A ground-state mean from energy bounds: the transverse-field Ising model on an infinite ladder with crossed diagonals

Each site has a spin ½ with Pauli matrices X, Y, Z, and a string is a product of these. H is the sum of h over all shifts of the site numbers by multiples of 2. Its ground-state energy is e₀ for each copy of h. Enclose ⟨O⟩ in any ground state that those shifts leave unchanged, for
  (a) h = −Z₁Z₂ − Z₁Z₃ − Z₁Z₄ − Z₂Z₃ − Z₂Z₄ − X₁ − X₂
    O = X₁ + X₂
  (b) h = −Z₁Z₂ − Z₁Z₃ − 4Z₁Z₄ − 4Z₂Z₃ − Z₂Z₄ − 2X₁ − 2X₂
    O = X₁ + X₂
  (c) h = −2Z₁Z₂ − 2Z₁Z₃ − 2Z₁Z₄ − 2Z₂Z₃ − 2Z₂Z₄ − X₁ − X₂
    O = X₁ + X₂

Bounds are rounded outwards (lower ones down, upper ones up). Percentages come from the rounded numbers as printed.

(a) For an upper bound, start from the uniform mixture with Z₁Z₂ = Z₁Z₃ = 1, repeated every two sites. With c = cos θ and s = sin θ, U = exp(iθG/2) has U†PU = cP + i·sPG if P anticommutes with G. Apply U, with all its repeats, in turn for
  G = Z₁Y₂, c₁ = 40/41, s₁ = −9/41
  G = Y₁Z₂, c₂ = 40/41, s₂ = −9/41
Only products of the fixed strings have nonzero means in the starting state, so ⟨Z₁Z₂⟩ = ⟨Z₁Z₄⟩ = ⟨Z₂Z₃⟩ = c₁c₂ = 1600/1681, ⟨Z₁Z₃⟩ = c₂² = 1600/1681, ⟨Z₂Z₄⟩ = c₁² = 1600/1681, ⟨X₁⟩ = −c₁s₂ = 360/1681, ⟨X₂⟩ = −s₁c₂ = 360/1681. This gives ⟨h⟩ = −1600/1681 − 1600/1681 − 1600/1681 − 1600/1681 − 1600/1681 − 360/1681 − 360/1681 = −8720/1681 ≤ −5.1873.

From here on, consider only states that H's shifts leave unchanged, so that a string and its shifts have the same mean. If K = h + λO has ⟨K⟩ ≥ L in every such state, then in a ground state λ⟨O⟩ is at least L minus the trial energy.

For λ = 1, K = −Z₁Z₂ − Z₁Z₃ − Z₁Z₄ − Z₂Z₃ − Z₂Z₄. On any set of mutually anticommuting strings P, Σ⟨P⟩² ≤ 1, because the operator Σ⟨P⟩P has the mean Σ⟨P⟩² and squares to that same number. These inequalities can be added with weights. The weighted sets
  1 × {Z₁Z₂}
  1 × {Z₁Z₃}
  1 × {Z₂Z₃}
  1 × {Z₁Z₄}
  1 × {Z₂Z₄}
add up to ⟨Z₁Z₂⟩² + ⟨Z₁Z₃⟩² + ⟨Z₁Z₄⟩² + ⟨Z₂Z₃⟩² + ⟨Z₂Z₄⟩² ≤ 5. By Cauchy–Schwarz, with each squared coupling divided by its coefficient in that sum,
  ⟨K⟩² ≤ 5·(1 + 1 + 1 + 1 + 1) = 25,
so ⟨O⟩ ≥ (−√25 + 5.1873) ≥ 0.187.

For λ = −1, K = −Z₁Z₂ − Z₁Z₃ − Z₁Z₄ − Z₂Z₃ − Z₂Z₄ − 2X₁ − 2X₂. The weighted sets
  2 × {Z₁Z₂, X₁}
  2 × {Z₁Z₃, X₁}
  2 × {Z₂Z₃, X₂}
  1 × {Z₁Z₄, X₁}
  1 × {Z₁Z₄, X₄}
  2 × {Z₂Z₄, X₂}
add up to 2⟨Z₁Z₂⟩² + 2⟨Z₁Z₃⟩² + 2⟨Z₁Z₄⟩² + 2⟨Z₂Z₃⟩² + 2⟨Z₂Z₄⟩² + 5⟨X₁⟩² + 5⟨X₂⟩² ≤ 10. By Cauchy–Schwarz,
  ⟨K⟩² ≤ 10·(1/2 + 1/2 + 1/2 + 1/2 + 1/2 + 4/5 + 4/5) = 41,
so ⟨O⟩ ≤ (√41 − 5.1873) ≤ 1.216.

Hence 0.187 ≤ ⟨O⟩ ≤ 1.216, which is 26% of [−2, 2]. Numerically (uncertified, on a ring of 12 sites) ⟨O⟩ ≈ 0.402.

(b) For an upper bound, take the state (unnormalized, with Z = 1 on ↑), repeated every two sites:
  7|↑↑⟩ + |↑↓⟩ + |↓↑⟩ on sites 1 and 4, with ⟨X₁⟩ = ⟨X₄⟩ = 14/51, ⟨Z₁⟩ = ⟨Z₄⟩ = 49/51, ⟨Z₁Z₄⟩ = 47/51
A term's mean is the product of its parts' means in the blocks. This gives ⟨h⟩ = −(49/51)·(49/51) − (49/51)·(49/51) − 4·(47/51) − 4·(49/51)·(49/51) − (49/51)·(49/51) − 2·(14/51) − 2·(14/51) ≤ −11.2460.

For λ = 3/2, K = −Z₁Z₂ − Z₁Z₃ − 4Z₁Z₄ − 4Z₂Z₃ − Z₂Z₄ − (1/2)X₁ − (1/2)X₂. The weighted sets
  1 × {Z₁Z₂, X₁}
  1 × {Z₁Z₃, X₁}
  4 × {Z₂Z₃, X₂}
  4 × {Z₁Z₄, X₁}
  1 × {Z₂Z₄, X₂}
add up to ⟨Z₁Z₂⟩² + ⟨Z₁Z₃⟩² + 4⟨Z₁Z₄⟩² + 4⟨Z₂Z₃⟩² + ⟨Z₂Z₄⟩² + 6⟨X₁⟩² + 5⟨X₂⟩² ≤ 11. By Cauchy–Schwarz,
  ⟨K⟩² ≤ 11·(1 + 1 + 16/4 + 16/4 + 1 + (1/4)/6 + (1/4)/5) = 14641/120,
so ⟨O⟩ ≥ (−√(14641/120) + 11.246)/(3/2) ≥ 0.133.

For λ = −2, K = −Z₁Z₂ − Z₁Z₃ − 4Z₁Z₄ − 4Z₂Z₃ − Z₂Z₄ − 4X₁ − 4X₂. The weighted sets
  2 × {Z₁Z₂, X₁}
  2 × {Z₁Z₃, X₁}
  8 × {Z₂Z₃, X₂}
  7 × {Z₁Z₄, X₁}
  1 × {Z₁Z₄, X₄}
  2 × {Z₂Z₄, X₂}
add up to 2⟨Z₁Z₂⟩² + 2⟨Z₁Z₃⟩² + 8⟨Z₁Z₄⟩² + 8⟨Z₂Z₃⟩² + 2⟨Z₂Z₄⟩² + 11⟨X₁⟩² + 11⟨X₂⟩² ≤ 22. By Cauchy–Schwarz,
  ⟨K⟩² ≤ 22·(1/2 + 1/2 + 16/8 + 16/8 + 1/2 + 16/11 + 16/11) = 185,
so ⟨O⟩ ≤ (√185 − 11.246)/2 ≤ 1.178.

Hence 0.133 ≤ ⟨O⟩ ≤ 1.178, which is 26% of [−2, 2]. Numerically ⟨O⟩ ≈ 0.366.

(c) For an upper bound, take the uniform mixture with Z₁Z₂ = Z₁Z₃ = 1, repeated every two sites. Only products of the fixed strings have nonzero means, so ⟨Z₁Z₄⟩ = ⟨Z₂Z₃⟩ = ⟨Z₂Z₄⟩ = 1, ⟨X₁⟩ = ⟨X₂⟩ = 0. This gives ⟨h⟩ = −2 − 2 − 2 − 2 − 2 = −10.

For λ = 1, K = −2Z₁Z₂ − 2Z₁Z₃ − 2Z₁Z₄ − 2Z₂Z₃ − 2Z₂Z₄. The weighted sets
  1 × {Z₁Z₂}
  1 × {Z₁Z₃}
  1 × {Z₂Z₃}
  1 × {Z₁Z₄}
  1 × {Z₂Z₄}
add up to ⟨Z₁Z₂⟩² + ⟨Z₁Z₃⟩² + ⟨Z₁Z₄⟩² + ⟨Z₂Z₃⟩² + ⟨Z₂Z₄⟩² ≤ 5. By Cauchy–Schwarz,
  ⟨K⟩² ≤ 5·(4 + 4 + 4 + 4 + 4) = 100,
so ⟨O⟩ ≥ (−√100 + 10) ≥ 0.000.

For λ = −1, K = −2Z₁Z₂ − 2Z₁Z₃ − 2Z₁Z₄ − 2Z₂Z₃ − 2Z₂Z₄ − 2X₁ − 2X₂. The weighted sets
  2 × {Z₁Z₂, X₁}
  2 × {Z₁Z₃, X₁}
  2 × {Z₂Z₃, X₂}
  1 × {Z₁Z₄, X₁}
  1 × {Z₁Z₄, X₄}
  2 × {Z₂Z₄, X₂}
add up to 2⟨Z₁Z₂⟩² + 2⟨Z₁Z₃⟩² + 2⟨Z₁Z₄⟩² + 2⟨Z₂Z₃⟩² + 2⟨Z₂Z₄⟩² + 5⟨X₁⟩² + 5⟨X₂⟩² ≤ 10. By Cauchy–Schwarz,
  ⟨K⟩² ≤ 10·(4/2 + 4/2 + 4/2 + 4/2 + 4/2 + 4/5 + 4/5) = 116,
so ⟨O⟩ ≤ (√116 − 10) ≤ 0.771.

Hence 0.000 ≤ ⟨O⟩ ≤ 0.771, which is 19% of [−2, 2]. Numerically ⟨O⟩ ≈ 0.200.